A moment hierarchy for Mn₁₃ as a gyroelongated hexagonal pyramid

Sites 1…12 are Mn²⁺ (s = 5/2); site 13 is Mn³⁺ (s = 2). H = Σ J Sᵢ·Sⱼ over 30 bonds (model values, cm⁻¹):
J = 6 on 1–13, 2–13, 3–13, 4–13, 5–13, 6–13
J = 4 on 1–2, 1–6, 2–3, 3–4, 4–5, 5–6
J = 1 on the path 6–7–…–12, 1–7, 1–8, 2–8, 2–9, 3–9, 3–10, 4–10, 4–11, 5–11, 5–12, 6–12, 7–12
It has 1.1×10¹⁰ states and 12 site symmetries. Enclose its ground-state energy E₀.

Bounds are rounded outwards (lower ones down, upper ones up). Gaps and percentages come from the printed bounds.

Luttinger–Tisza. As a matrix, J + diag(μ) ⪰ 0 for μ = 8 on {1…6}, 2 on {7…12} and 14.4 on {13}. Then H + ½Σ μSᵢ² is a sum of squares, and E₀ ≥ −½Σ μ s(s+1) = −½(6×8×8.75 + 6×2×8.75 + 14.4×6) ≥ −305.70. With s² instead, unentangled states have ⟨H⟩ ≥ −216.30.

Or split H into solvable pieces and their symmetry images, and add up the minima. S(A) sums the spins on the sites A:
  0.5 S(1,2,8)² ≥ 0.5×(1/2)×(3/2) = 0.375; likewise S(1,6,7)², S(2,3,9)², S(3,4,10)², S(4,5,11)² and S(5,6,12)²
  1.5 S(1,2,13)² ≥ 0; likewise S(1,6,13)², S(2,3,13)², S(3,4,13)², S(4,5,13)² and S(5,6,13)²
  0.5 S₇·S(8,12) ≥ −0.5×(5/2)×(5 + 1) = −7.5; likewise S₈·S(7,9), S₉·S(8,10), S₁₀·S(9,11), S₁₁·S(10,12) and S₁₂·S(7,11)
Pairs in several pieces get their full J: 3 + 1 = 4 on 1–2; 2×3 = 6 on 1–13; 2×0.5 = 1 on 7–8 (and pairs equivalent by symmetry). Subtract the squares' s(s+1) terms, 27×8.75 + 9×6 = 290.25. So E₀ ≥ 6×0.375 − 6×7.5 − 290.25 = −333. Luttinger–Tisza's optimum would make 0.5 S₇·S(8,12) ≈ −8.27, below its minimum.

From above, couple spins of sizes a and b to c (a ⊗ b → c), step by step. In a coupled state Sᵢ acts as gᵢS(A) (projection theorem), with g = 1 at first. Joining A to B adds the energy K times the product S(A)·S(B), where K = Σ J gᵢgⱼ over the bonds between them:
  Align S(1,3,5) to 15/2: g = 1/3.
  Align S(2,4,6) to 15/2: g = 1/3.
  Align S(7,9,11) to 15/2: g = 1/3.
  Align S(8,10,12) to 15/2: g = 1/3.
  S(7,9,11) with S(8,10,12), 15/2 ⊗ 15/2 → 2: product (6 − 63.75 − 63.75)/2 = −60.75, K = 6×1×(1/3)×(1/3) = 2/3, energy −40.5; g scales by 1/2 and 1/2.
  S(7…12) with S₁₃, 2 ⊗ 2 → 4: product (20 − 6 − 6)/2 = 4, K = 0, energy 0; g scales by 1/2 and 1/2.
  S(1,3,5) with S(2,4,6), 15/2 ⊗ 15/2 → 4: product (20 − 63.75 − 63.75)/2 = −53.75, K = 6×4×(1/3)×(1/3) = 8/3, energy −430/3; g scales by 1/2 and 1/2.
  S(1…6) with S(7…13), 4 ⊗ 4 → 0: product (0 − 20 − 20)/2 = −20, K = 12×1×(1/12)×(1/6) + 6×6×(1/6)×(1/2) = 19/6, energy −190/3.
So E₀ ≤ −40.5 − 430/3 − 190/3 = −1483/6, with S = 0.

Matrix-product states of spin 0 keeping 10, 30, 100 and 300 multiplets (34 s) certify E₀ ≤ −246.93, −251.37, −253.32 and −254.03. From below, minimize ⟨H⟩ over moments that obey ⟨O†O⟩ ≥ 0 for O in a growing span of operators, and two commutator conditions that any ground state meets. Quadratics are Sᵢ·Sⱼ, Sᵢ×Sⱼ and the symmetric traceless tensors SᵢᵃSⱼᵇ (also with i = j). Gaps are relative to the best trial energy, −254.03:
  the identity and the 13 spins, which is Luttinger–Tisza with the best μ (11 moments, <0.1 s): E₀ ≥ −305.70, gap 20%
  + quadratics on the 30 bonds (152 moments, 0.2 s): E₀ ≥ −262.16, gap 3.2%
  + quadratics on 63 pairs within distance 2 (302 moments, 0.3 s): E₀ ≥ −255.96, gap 0.76%
  + quadratics on all 78 pairs (308 moments, 0.4 s): E₀ ≥ −255.79, gap 0.69%
  + ⟨[H, Sᵢ·Sⱼ×Sₖ]⟩ = 0 (308 moments, 0.4 s): E₀ ≥ −255.77, gap 0.68%
  + ⟨[O†, [H, O]]⟩ ≥ 0 (308 moments, 2 s): E₀ ≥ −255.52, gap 0.59%
  + Sᵢ(Sⱼ·Sₖ) and Sᵢ·Sⱼ×Sₖ on connected sites (2838 moments, 18 s): E₀ ≥ −254.54, gap 0.20%
So −19.580 ≤ E₀/13 ≤ −19.540. Entanglement gains at least −216.3 + 254.03 = 37.73 cm⁻¹, and the enclosure's width, 0.51, is 1.4% of that.

The quadratics gain 49.91 in reaching −255.79. That bound falls to −264.39 (17% of the gain lost) without Sᵢ·Sⱼ, falls to −296.01 (81% of the gain lost) without Sᵢ×Sⱼ and barely changes without the tensors.

Uncertified mean ⟨Sᵢ·Sⱼ⟩ in the last relaxation (trial state in brackets), for 63 of the 78 pairs:
  distance 1: −6.08 (−6.14) on 6 pairs like 1–2, −0.48 (−0.42) on 12 pairs like 1–7, −1.71 (−1.67) on 6 pairs like 1–13, −6.93 (−6.94) on 6 pairs like 7–8
  distance 2: 5.85 (5.88) on 6 pairs like 1–3, −4.77 (−4.89) on 3 pairs like 1–4, −0.02 (−0.09) on 12 pairs like 1–9
  distance 3: −0.38 (−0.33) on 12 pairs like 1–10
The pieces' gap of 31% arises as the trial state's unrounded correlations give 0.5 S(1,2,8)² ≈ 6.2 against 0.375, 1.5 S(1,2,13)² ≈ 6.8 against 0 and 0.5 S₇·S(8,12) ≈ −6.94 against −7.5.

With ⟨H⟩ at most the trial energy, quadratics and commutators certify that in any ground state ⟨Sᵢ·Sⱼ⟩, averaged over the 12 pairs like 1–7, is in [−0.91, −0.13], out of [−8.75, 6.25]. Likewise S(S+1) ≤ 7.2, so the total spin is at most 2.